Is the CCSD density matrix that of any state? XeCl⁺, (10e, 10o)

The bond length is set to 2.31 Å. H is the Coulomb Hamiltonian of 10 electrons in the 10 natural orbitals of a ¹A₁ CASSCF/def2-TZVP (core potential on Xe) solution, with 16 inner orbitals (9 a₁, 1 a₂, 3 b₁, 3 b₂) kept full. This finite model is defined by its integrals in double precision, and its lower bounds say nothing about the continuum.

Orbitals (C2v labels; main atomic weights; outer means beyond the valence shells):
1 (b₁), 2 (b₂): Xe 5pπ
3 (b₁), 4 (b₂): Cl 3pπ
5 (a₁): mixed σ; Cl 3p 39%, Xe 5p 30%, Cl 3s 29%
6 (a₁): σ*; Cl 3p 44%, Xe 5p 30%, non-valence 23%
7 (a₁), 8 (a₂): outer Cl dδ
9 (b₁), 10 (b₂): outer Cl dπ

The determinant Φ with occupations |2222200000⟩ lies at −787.3791 hartree. E is H's lowest singlet eigenvalue, in millihartree (mEh) from there, and −E will be called the correlation energy. Which positivity conditions do the CCSD moments break, and does that take the CCSD energy below E?

Energy bounds are rounded outwards (lower ones down, upper ones up), and the Hartree–Fock, MP2, CCSD and CCSD(T) energies towards E. The bounds' gaps, and the percentages that follow, come from the printed numbers.

⟨H⟩ is linear in the one- and two-electron density matrices (the moments), so its minimum under conditions that every state obeys is a lower bound, here certified in interval arithmetic. The minimizing moments are called the optimum. With annihilators a, occupations n = a†a and their total N, ⟨B†B⟩ ≥ 0 for any linear combination B of monomials aa (D), a†a† (Q) or a†a (G). For aaa (T1) or a†aa (T2), the three-electron terms cancel in ⟨B†B + BB†⟩ ≥ 0. The moments are spin-invariant, and obey the sum rules ⟨X(N − 10)⟩ = ⟨XS_z⟩ = 0 for X = 1 or a†a.

Full CI (4,956 ¹A₁ functions) gives a state Ψ with the leading weights |2222200000⟩ 0.941, |2222020000⟩ 0.011, |2211201100⟩ 0.0058, |2212110010⟩ 0.0057, |2221110001⟩ 0.0057, |2211200011⟩ 0.0031. Ψ proves E ≤ −103.448 and is numerically exact, so a lower bound's gap to that is its own slack. MP2, CCSD (iterated from the CISD amplitudes) and CCSD(T) are floating-point values for the same H, on the restricted Hartree–Fock solution that Φ relaxes to. Its HOMO–LUMO gap is 0.60 hartree. In mEh from Φ, it lies at −0.549, MP2 at −88.110, CCSD at −102.697 and CCSD(T) at −103.035.

The CCSD moments are symmetrized matrix elements between its left (Λ) and right states. They obey the sum rules and give its energy, but since the two states differ, squares need not be positive. Like the optima, they are uncertified. In this selection, n with no arrow counts both spins, and S is an orbital's spin.
rounded mean of | Ψ | CCSD | DQG+T1+T2 | DQG
n₁, n₂ | 2.000 | 2.000 | 2.000 | 1.997
n₃, n₄ | 1.962 | 1.963 | 1.961 | 1.951
n₅ | 1.957 | 1.958 | 1.956 | 1.953
n₆ | 0.044 | 0.042 | 0.045 | 0.055
n₇, n₈ | 0.020 | 0.019 | 0.020 | 0.025
n₉, n₁₀ | 0.018 | 0.018 | 0.019 | 0.022
a†₆↑a†₆↓a₅↓a₅↑ | −0.103 | −0.101 | −0.103 | −0.111
a†₉↑a†₉↓a₃↓a₃↑ | −0.047 | −0.047 | −0.047 | −0.050
a†₇↑a†₇↓a₃↓a₃↑ | −0.045 | −0.045 | −0.046 | −0.062
S₅·S₆ | −0.009 | −0.009 | −0.008 | −0.008
S₃·S₉ | −0.006 | −0.006 | −0.006 | −0.006

An eigenvalue is the least value of a condition's mean square over B with coefficients of norm 1. For the CCSD moments:
condition | eigenvalue | its operator B
D | −0.00007 | 0.48 a₉↓a₉↑ + 0.48 a₁₀↓a₁₀↑ + 0.45 a₇↓a₇↑ + 0.45 a₈↓a₈↑ − 0.36 a₆↓a₆↑ + …
Q | −0.00002 | 0.99 a†₄↑a†₅↑ − 0.12 a†₂↑a†₅↑ + …
G | −0.00005 | 0.74 a†₅↑a₆↓ + 0.47 a†₃↑a₉↓ + 0.47 a†₄↑a₁₀↓ + …
T1 | −0.00003 | 0.40 a₉↓a₆↑a₁↑ + 0.40 a₉↑a₆↓a₁↑ + 0.40 a₉↑a₆↑a₁↓ − 0.40 a₁₀↓a₆↑a₂↑ − 0.40 a₁₀↑a₆↓a₂↑ + …
T2 | −0.00002 | 0.39 a†₃↑a₉↑a₁↑ − 0.39 a†₃↓a₉↓a₁↑ − 0.39 a†₃↓a₉↑a₁↓ + 0.27 a†₅↑a₆↑a₁↑ − 0.27 a†₅↓a₆↓a₁↑ + …

CCSD violates D, for example on orbitals 1 [Xe 5pπ], 3 [Cl 3pπ], 5 [mixed σ], 6 [σ*] and 9 [outer Cl dπ]. Take B₁ = a₅↑a₁↑, B₂ = a₅↑a₃↑ and B₃ = a₉↑a₆↑.
rounded mean of | Ψ | CCSD
B₁†B₁ = n₁↑n₅↑ | 0.978239 | 0.978941
B₂†B₂ = n₃↑n₅↑ | 0.961422 | 0.962081
B₃†B₃ = n₆↑n₉↑ | 0.001455 | 0.001181
B₁†B₂ = n₅↑a†₁↑a₃↑ | 0.000183 | 0.000215
B₁†B₃ = a†₁↑a†₅↑a₉↑a₆↑ | −0.006050 | −0.005793
B₂†B₃ = a†₃↑a†₅↑a₉↑a₆↑ | −0.034219 | −0.033654
For B = B₁ + 4B₂ + 110B₃, the last column gives ⟨B†B⟩ = 0.978941 + 16×0.962081 + 12100×0.001181 + 8×0.000215 − 220×0.005793 − 880×0.033654 = −0.225923, against 2.524235 in Ψ.

CCSD violates T1, for example on orbitals 1 [Xe 5pπ], 3 [Cl 3pπ], 5 [mixed σ], 6 [σ*] and 9 [outer Cl dπ]. Take B₁ = a₅↑a₃↑a₁↑ and B₂ = a₉↑a₆↑a₁↑ (braces are anticommutators).
rounded mean of | Ψ | CCSD
{B₁†, B₁} = n₁↑n₃↑n₅↑ + (1−n₁↑)(1−n₃↑)(1−n₅↑) = 1 − n₁↑ − n₃↑ − n₅↑ + n₁↑n₃↑ + n₁↑n₅↑ + n₃↑n₅↑ | 0.961266 | 0.961937
{B₂†, B₂} = n₁↑n₆↑n₉↑ + (1−n₁↑)(1−n₆↑)(1−n₉↑) | 0.001429 | 0.001165
{B₁†, B₂} = [n₁↑ + (1−n₁↑)]a†₃↑a†₅↑a₉↑a₆↑ = a†₃↑a†₅↑a₉↑a₆↑ | −0.034219 | −0.033654
In the last column the cross term's size exceeds the Cauchy–Schwarz limit √(0.961937×0.001165) = 0.033476. For B = B₁ + 27B₂, ⟨B†B + BB†⟩ = 0.961937 + 729×0.001165 − 54×0.033654 = −0.006094, against 0.155181 in Ψ.

The lower bounds L are:
conditions | L | gap over −E | seconds
DQ | −614.035 | 494% | 0.3
DQG | −120.267 | 16% | 0.5
DQG+T1 | −111.845 | 8.1% | 1.5
DQG+T1+T2 | −103.953 | 0.49% | 11
Each comes with an identity ⟨H⟩ − L = a sum of squares, which holds for any moments that obey the sum rules. Split by condition, the certificates found give, in mEh:
certificate | moments | D | Q | G | T1 | T2 | rounding | ⟨H⟩ − L
DQ | Ψ | 222.730 | 287.856 | – | – | – | 0.001 | 510.587
DQ | CCSD | 223.725 | 287.613 | – | – | – | 0.000 | 511.338
DQG | Ψ | 6.587 | 0.948 | 9.282 | – | – | 0.002 | 16.819
DQG | CCSD | 6.422 | 0.914 | 10.233 | – | – | 0.001 | 17.570
DQG+T1 | Ψ | 1.314 | 0.158 | 2.002 | 4.921 | – | 0.002 | 8.397
DQG+T1 | CCSD | 1.188 | 0.188 | 3.116 | 4.656 | – | 0.000 | 9.148
DQG+T1+T2 | Ψ | 0.001 | 0.005 | 0.130 | 0.000 | 0.369 | 0.000 | 0.505
DQG+T1+T2 | CCSD | 0.001 | 0.012 | 0.318 | 0.000 | 0.926 | −0.001 | 1.256

CCSD is at least 0.751 mEh above E (about 0.73% of −E), although no state has its moments. CCSD(T) is at least 0.413 mEh above E (about 0.40% of −E). MP2 is at least 15.338 mEh above E (about 15% of −E).